22 free fermions in a polyomino of 15 squares

A B · · ·
C D E · F
G H I J K
L M N O ·

A to O are unit squares. Spinless fermions fill the lowest 22 levels λₙ of the continuum −∇² in their union, which has hard walls. Bound each level and the total energy. Which level is sin πx sin πy?

Bounds are rounded outwards (lower ones down, upper ones up). Gaps and percentages come from the printed bounds.

With area 15, the Li–Yau bound on the sum is 2π×22²/15 ≥ 202.7. Cutting the region into rectangles, and freeing each side that isn't entirely wall, lowers every level. A rectangle's levels are π² times the sum of (half-waves/length)² along x and y:

piece | size | hard on | levels/π²
AB | 2×1 | left, right, top | (1/2)² + (1/2)² = 1/2; 1 + (1/2)² = 5/4; too high: (1/2)² + (3/2)² = 5/2
CDEGHILMN | 3×3 | left, bottom | (1/6)² + (1/6)² = 1/18; (1/6)² + (1/2)² = 5/18; (1/2)² + (1/6)² = 5/18; (1/2)² + (1/2)² = 1/2; (1/6)² + (5/6)² = 13/18; (5/6)² + (1/6)² = 13/18; (1/2)² + (5/6)² = 17/18; (5/6)² + (1/2)² = 17/18; (1/6)² + (7/6)² = 25/18; (5/6)² + (5/6)² = 25/18; (7/6)² + (1/6)² = 25/18; (1/2)² + (7/6)² = 29/18; (7/6)² + (1/2)² = 29/18; (5/6)² + (7/6)² = 37/18; (7/6)² + (5/6)² = 37/18; too high: (1/6)² + (3/2)² = 41/18
FK | 1×2 | right, bottom, top | (1/2)² + (1/2)² = 1/2; (1/2)² + 1 = 5/4; too high: (1/2)² + (3/2)² = 5/2
JO | 1×2 | bottom, top | 0 + (1/2)² = 1/4; 0 + 1 = 1; 1 + (1/2)² = 5/4; 1 + 1 = 2; too high: 0 + (3/2)² = 9/4

Hard partitions raise every level:

piece | size | levels/π²
ABCD | 2×2 | (1/2)² + (1/2)² = 1/2; (1/2)² + 1 = 5/4; 1 + (1/2)² = 5/4; 1 + 1 = 2; (1/2)² + (3/2)² = 5/2; (3/2)² + (1/2)² = 5/2; too high: 1 + (3/2)² = 13/4
E | 1×1 | 1 + 1 = 2; too high: 1 + 2² = 5
FK | 1×2 | 1 + (1/2)² = 5/4; 1 + 1 = 2; too high: 1 + (3/2)² = 13/4
GHIJLMNO | 4×2 | (1/4)² + (1/2)² = 5/16; (1/2)² + (1/2)² = 1/2; (3/4)² + (1/2)² = 13/16; (1/4)² + 1 = 17/16; (1/2)² + 1 = 5/4; 1 + (1/2)² = 5/4; (3/4)² + 1 = 25/16; (5/4)² + (1/2)² = 29/16; 1 + 1 = 2; (1/4)² + (3/2)² = 37/16; (1/2)² + (3/2)² = 5/2; (3/2)² + (1/2)² = 5/2; (5/4)² + 1 = 41/16; too high: (3/4)² + (3/2)² = 45/16

Crouzeix–Raviart levels μₙ on triangles of diameter at most h give 1/λₙ ≤ 1/μₙ + (0.1893h)² (Liu). This proves λ₂₄ ≥ 26.1, which lets the Lehmann–Goerisch method turn 23 piecewise polynomial Ritz functions into lower bounds. Level by level, there are four lower bounds and two upper ones:

n | ≥ cut | ≥ enclosing 5×4 box | ≥ Liu | ≥ Lehmann | ≤ Ritz | ≤ partitioned
1 | 0.54 | 1.01 | 1.75 | 1.7677 | 1.7678 | 3.09
2 | 2.46 | 2.19 | 3.52 | 3.5470 | 3.5471 | 4.94
3 | 2.74 | 2.86 | 4.55 | 4.5883 | 4.5884 | 4.94
4 | 2.74 | 4.04 | 5.95 | 5.9920 | 5.9921 | 8.02
5 | 4.93 | 4.16 | 7.06 | 7.1255 | 7.1256 | 10.49
6 | 4.93 | 5.94 | 8.50 | 8.6022 | 8.6023 | 12.34
7 | 4.93 | 6.02 | 9.49 | 9.6414 | 9.6416 | 12.34
8 | 7.12 | 6.93 | 9.90 | 10.0137 | 10.0138 | 12.34
9 | 7.12 | 7.13 | 11.14 | 11.2632 | 11.2633 | 12.34
10 | 9.32 | 8.78 | 12.08 | 12.2269 | 12.2270 | 12.34
11 | 9.32 | 9.10 | 12.80 | 12.9589 | 12.9590 | 15.43
12 | 9.86 | 10.26 | 13.79 | 13.9931 | 13.9932 | 17.89
13 | 12.33 | 10.48 | 15.45 | 15.6930 | 15.6932 | 19.74
14 | 12.33 | 11.44 | 15.98 | 16.2313 | 16.2316 | 19.74
15 | 12.33 | 11.86 | 17.00 | 17.2510 | 17.2516 | 19.74
16 | 13.70 | 12.33 | 17.83 | 18.1272 | 18.1276 | 19.74
17 | 13.70 | 13.42 | 19.35 | 19.7391 | 19.7393 | 22.83
18 | 13.70 | 14.82 | 19.45 | 19.8245 | 19.8257 | 24.68
19 | 15.90 | 15.42 | 20.54 | 20.9089 | 20.9102 | 24.68
20 | 15.90 | 15.81 | 22.41 | 22.8985 | 22.9021 | 24.68
21 | 19.73 | 16.18 | 23.26 | 23.8069 | 23.8136 | 24.68
22 | 20.28 | 16.67 | 23.61 | 24.1283 | 24.1377 | 25.30

Below, bracketing sums the cut and partitioned columns, and the finer Liu row and the last row sum theirs. The other rows are separate runs. Rows with a polynomial degree use Lehmann–Goerisch and Ritz, on meshes that are plain or graded towards the re-entrant corners. Liu's totals are compared with the last upper bound.

method | size | total ≥ | total ≤ | gap/upper | time
bracketing | 4 and 4 pieces | 215 | 353 | 39% | –
Liu, h = 0.50 | 340 edges | 239.9 | – | 20% | 40 ms
Liu, h = 0.13 | 5680 edges | 295.4 | – | 1.6% | 0.6 s
degree 2 | 101 functions | no bound, as Ritz value 23 is 28.50 | 330.9 | – | 6 ms
degree 3 | 241 functions | 286 | 303 | 5.6% | 20 ms
degree 3, graded | 649 functions | 291 | 302 | 3.6% | 40 ms
degree 5, graded | 3021 functions | 300.328 | 300.354 | 0.0087% | 0.2 s

The function sin πx sin πy vanishes on every grid line, so 2π² = 19.739… is an exact level. Only the enclosure of λ₁₇ contains it, so it is that level, and simple. It has 15 nodal domains, where Courant's theorem allows 17.